Moment hierarchy for the spin-1/2 XYZ model on the triangle-decorated hyperoctagon lattice, J = (1, 1), η = 0.5, Δ = −0.3

Spins 1/2 with Pauli matrices X, Y, Z sit on the infinite hyperoctagon lattice with an extra site joined to both ends of every bond. Its 3D cell has ten sites (A1 to A4, B1 to B6), and A3(0,1,0) is A3 shifted by (0,1,0) cells. Each cell's 18 bonds form two symmetry classes:
class 1, J₁ = 1: A1–A2, A1–A3(0,1,0), A1–A4(0,0,−1), A2–A3, A2–A4, A3–A4(1,0,0) (original bonds, making a connected net)
class 2, J₂ = 1: A1–B1, A1–B2(0,1,0), A1–B4(0,0,−1), A2–B1, A2–B3, A2–B6, A3–B2, A3–B3, A3–B5, A4–B4, A4–B5(−1,0,0), A4–B6 (making a connected net)
H = Σ J (XᵢXⱼ + η YᵢYⱼ + Δ ZᵢZⱼ) counts each bond once, with η = 0.5 and Δ = −0.3. Bound the ground-state energy per site, e.

Bounds and proved ranges are rounded outwards (lower ends down, upper ends up), and a tiny safety margin can shift even round values. Gaps and percentages come from the printed numbers.

Let x₁, x₂ be the means of ⟨XX⟩ over each class, y₁, y₂ those of ⟨YY⟩ over each class and z₁, z₂ those of ⟨ZZ⟩ over each class. Then e = 0.6 x₁ + 1.2 x₂ + 0.3 y₁ + 0.6 y₂ − 0.18 z₁ − 0.36 z₂. Squares give a first bound. Products are symmetrized, so that anticommuting strings cancel, and a string outside H is bounded by ±1.
Call A1 site 0 and A2, A3(0,1,0), A4(0,0,−1), B1, B2(0,1,0), B4(0,0,−1) sites 1 to 6, with T₁ = X₀X₁+X₀X₂+X₀X₃, T₂ = X₀X₄+X₀X₅+X₀X₆, T₃ = Y₀Y₁+Y₀Y₂+Y₀Y₃, T₄ = Y₀Y₄+Y₀Y₅+Y₀Y₆, T₅ = Z₀Z₁+Z₀Z₂+Z₀Z₃ and T₆ = Z₀Z₄+Z₀Z₅+Z₀Z₆. For V = 4.82 + 0.96 T₁ + 0.28 T₂ + T₃ + 0.23 T₄ − 0.93 T₅,
  0 ≤ V² = 23.2324 + 9.2544 T₁ + 2.6992 T₂ + 9.64 T₃ + 2.2172 T₄ − 8.9652 T₅ + 0.9216 T₁² + 0.5376 T₁T₂ + 1.92 T₁T₃ + 0.4416 T₁T₄ − 1.7856 T₁T₅ + 0.0784 T₂² + 0.56 T₂T₃ + 0.1288 T₂T₄ − 0.5208 T₂T₅ + T₃² + 0.46 T₃T₄ − 1.86 T₃T₅ + 0.0529 T₄² − 0.4278 T₄T₅ + 0.8649 T₅².
On average T₁ = 3x₁, T₂ = 3x₂, T₃ = 3y₁, T₄ = 3y₂, T₅ = 3z₁, T₁² ≤ 9, T₁T₂ ≤ 6 + 3x₂, T₁T₃ = −3z₁, T₁T₄ = 0, T₁T₅ = −3y₁, T₂² ≤ 9, T₂T₃ = 0, T₂T₄ = −3z₂, T₂T₅ = 0, T₃² ≤ 9, T₃T₄ ≤ 6 + 3y₂, T₃T₅ = −3x₁, T₄² ≤ 9, T₄T₅ = 0 and T₅² ≤ 9, so 33.3432 x₁ + 9.7104 x₂ + 34.2768 y₁ + 8.0316 y₂ − 32.6556 z₁ − 0.3864 z₂ ≥ −55.4782.
Call B1 site 0 and A1, A2 sites 1 to 2, with T₁ = X₀X₁+X₀X₂, T₂ = Y₀Y₁+Y₀Y₂ and T₃ = Z₀Z₁+Z₀Z₂. For V = 1.42 + T₁ + 0.46 T₂ − 0.02 T₃,
  0 ≤ V² = 2.0164 + 2.84 T₁ + 1.3064 T₂ − 0.0568 T₃ + T₁² + 0.92 T₁T₂ − 0.04 T₁T₃ + 0.2116 T₂² − 0.0184 T₂T₃ + 0.0004 T₃².
On average T₁ = 2x₂, T₂ = 2y₂, T₃ = 2z₂, T₁² = 2 + 2x₁, T₁T₂ = −2z₂, T₁T₃ = −2y₂, T₂² = 2 + 2y₁, T₂T₃ = −2x₂ and T₃² = 2 + 2z₁, so 2x₁ + 5.7168 x₂ + 0.4232 y₁ + 2.6928 y₂ + 0.0008 z₁ − 1.9536 z₂ ≥ −4.4404.
At the same site, for V = 0.2 − 0.75 T₁ + T₂ − 0.02 T₃,
  0 ≤ V² = 0.04 − 0.3 T₁ + 0.4 T₂ − 0.008 T₃ + 0.5625 T₁² − 1.5 T₁T₂ + 0.03 T₁T₃ + T₂² − 0.04 T₂T₃ + 0.0004 T₃².
On average T₁ = 2x₂, T₂ = 2y₂, T₃ = 2z₂, T₁² = 2 + 2x₁, T₁T₂ = −2z₂, T₁T₃ = −2y₂, T₂² = 2 + 2y₁, T₂T₃ = −2x₂ and T₃² = 2 + 2z₁, so 1.125 x₁ − 0.52 x₂ + 2y₁ + 0.74 y₂ + 0.0008 z₁ + 2.984 z₂ ≥ −3.1658.
Multiplying by 0.005488, 0.2017 and 0.01211 and adding gives e ≥ −1.23844 + R, with the remainder R = −0.00002 x₁ − 0.00008 x₂ + 0.00231 y₁ + 0.00383 y₂ − 0.00096 z₁ + 0.00003 z₂ (rounded away from zero). Since x₁ ≤ 1, x₂ ≤ 1, y₁ ≥ −1, y₂ ≥ −1, z₁ ≤ 1 and z₂ ≥ −1, R ≥ −0.00723. So e ≥ −1.2457.

Any state bounds e from above. These repeat a unit along the given cell vectors, perhaps with commuting or disjoint gates on top, so that interval arithmetic can evaluate them on the infinite lattice.
optimized unit | repeated by | e ≤
20 unentangled spins | (1,1,2) (1,0,0) (0,1,0) | −0.7 + 10⁻⁶
20 spins with 36 commuting gates exp(−iθSᶻSᶻ), one a bond, in local axes | (1,1,2) (1,0,0) (0,1,0) | −0.7005
two 10-site clusters | (1,1,0) (1,0,1) (0,1,1) | −0.7025
two 10-site clusters joined by four 4-site gates | (1,1,0) (1,0,1) (0,1,1) | −0.7073

The matrix ⟨P†Q⟩ over any list of operators is positive semidefinite in every state. A ground state averaged over symmetries keeps its energy, so entries can be equated under translations and 24 point operations, and many vanish or coincide by spin symmetries and time reversal. Optimizing over the remaining entries, or moments, is a semidefinite program, whose dual certificate is verified in interval arithmetic. Lists are centred on A1 and B1, with 1 included, and reach is the sum of an operator's sites' distances from the centre, in bonds. For example, with A1, A2, B1, A3(0,1,0) as sites 0 to 3, the matrix's real part includes
P \ Q | X₀ | X₁ | X₂ | iZ₀Y₂ | iZ₀Y₃
X₀ | 1 | x₁ | x₂ | y₂ | y₁
X₁ | x₁ | 1 | x₂ | 0 | 0
X₂ | x₂ | x₂ | 1 | −z₂ | 0
iZ₀Y₂ | y₂ | 0 | −z₂ | 1 | ⟨Y₂Y₃⟩
iZ₀Y₃ | y₁ | 0 | 0 | ⟨Y₂Y₃⟩ | 1

rung | operators added (how many at each centre) | moments | e ≥ | relative gap to −0.7073 | seconds
1 | X, Y, Z to reach 1 (21+9); H's own bond strings to reach 1 (18+6) | 15 | −0.9965 | 41% | <0.1
2 | X, Y, Z to reach 2 (57+33); H's own bond strings to reach 4 (81+45) | 348 | −0.7201 | 1.8% | 0.2
3 | other Pauli strings on bonds to reach 2 (54+18) | 381 | −0.7201 | 1.8% | 0.2
4 | products of spins two steps apart to reach 2 (216+72) | 1320 | −0.7176 | 1.5% | 1
5 | three-spin products to reach 2 (405+27) | 1320 | −0.7149 | 1.1% | 2
6 | other Pauli strings on bonds to reach 4 (162+90); products of spins two steps apart to reach 3 (324+144); three-spin products to reach 3 (729+243) | 3294 | −0.7143 | 0.99% | 19
Three-spin products live on connected triples.

Starting from rung 5's −0.7149, each group of operators is either dropped or extended by one shell, and the extensions' gains were used to choose rung 6:
operators | e ≥ if dropped | next reach (how many) | moments | e ≥ if extended
X, Y, Z | −0.7149 | 3 (129+81) | 2490 | −0.7149
H's own bond strings | −0.7153 | 5 (153+93) | 2490 | −0.7149
other Pauli strings on bonds | −0.7149 | 3 (126+66) | 1764 | −0.7145
products of spins two steps apart | −0.7151 | 3 (324+144) | 2274 | −0.7147
three-spin products | −0.7176 | 3 (729+243) | 1764 | −0.7144
Dropping three-spin products costs most, 0.0027 or 36% of that rung's gap. Adding products of spins two steps apart gained 0.0025 at first, but only 0.0002 of that is lost by dropping them now.

Rung 6 raises the −1.2457 worked out above to −0.7143, with a separate certificate that isn't printed. So −0.7143 ≤ e ≤ −0.7073, which is 0.0073 to 0.0143 below the unentangled state's −0.7. Diagonalizing 10 sites with periods (1,0,0) (0,1,0) (0,0,1) gives an uncertified −0.7078. Minimizing and maximizing a mean under rung 5 and e ≤ −0.7073 bounds it too.
symmetry-averaged mean | rung 6, uncertified | best trial state | proved range
x₁ | −0.042 | −0.286 | −0.756 to 0.619
x₂ | −0.464 | −0.326 | −0.783 to −0.088
y₁ | −0.062 | −0.008 | not run
y₂ | −0.406 | −0.361 | not run
z₁ | −0.001 | 0.012 | not run
z₂ | −0.359 | −0.215 | −0.460 to −0.030
XX on A1–A3 (2 steps) | 0.214 | not run | −0.333 to 0.794
XX on A1–B3 (2 steps) | −0.109 | not run | −0.702 to 0.450
XX on A1–A3(−1,0,0) (3 steps) | 0.010 | not run | −0.929 to 0.928
XX on A1–B5 (3 steps) | −0.238 | not run | not run
XX on A1–A2(1,0,0) (4 steps) | 0.189 | not run | not run

At other values of Δ, rung 5 and a state with commuting gates, its repeating unit and angles chosen afresh for each row, give these bounds, beside some of the rung's uncertified means:
Δ | e ≥ | e ≤ | relative gap | z₁ | z₂ | XX on A1–A3
−0.9 | −1.6528 | −1.6491 | 0.22% | 0.97 | 0.98 | 0.01
−0.7 | −1.3025 | −1.2955 | 0.54% | 0.95 | 0.97 | 0.01
−0.5 | −0.9617 | −0.9456 | 1.7% | 0.90 | 0.93 | 0.03
−0.1 | −0.8076 | −0.7564 | 6.8% | −0.01 | −0.39 | 0.20
0.1 | −0.9048 | −0.8437 | 7.2% | −0.03 | −0.40 | 0.19
0.5 | −1.1109 | −1.0024 | 11% | −0.05 | −0.42 | 0.14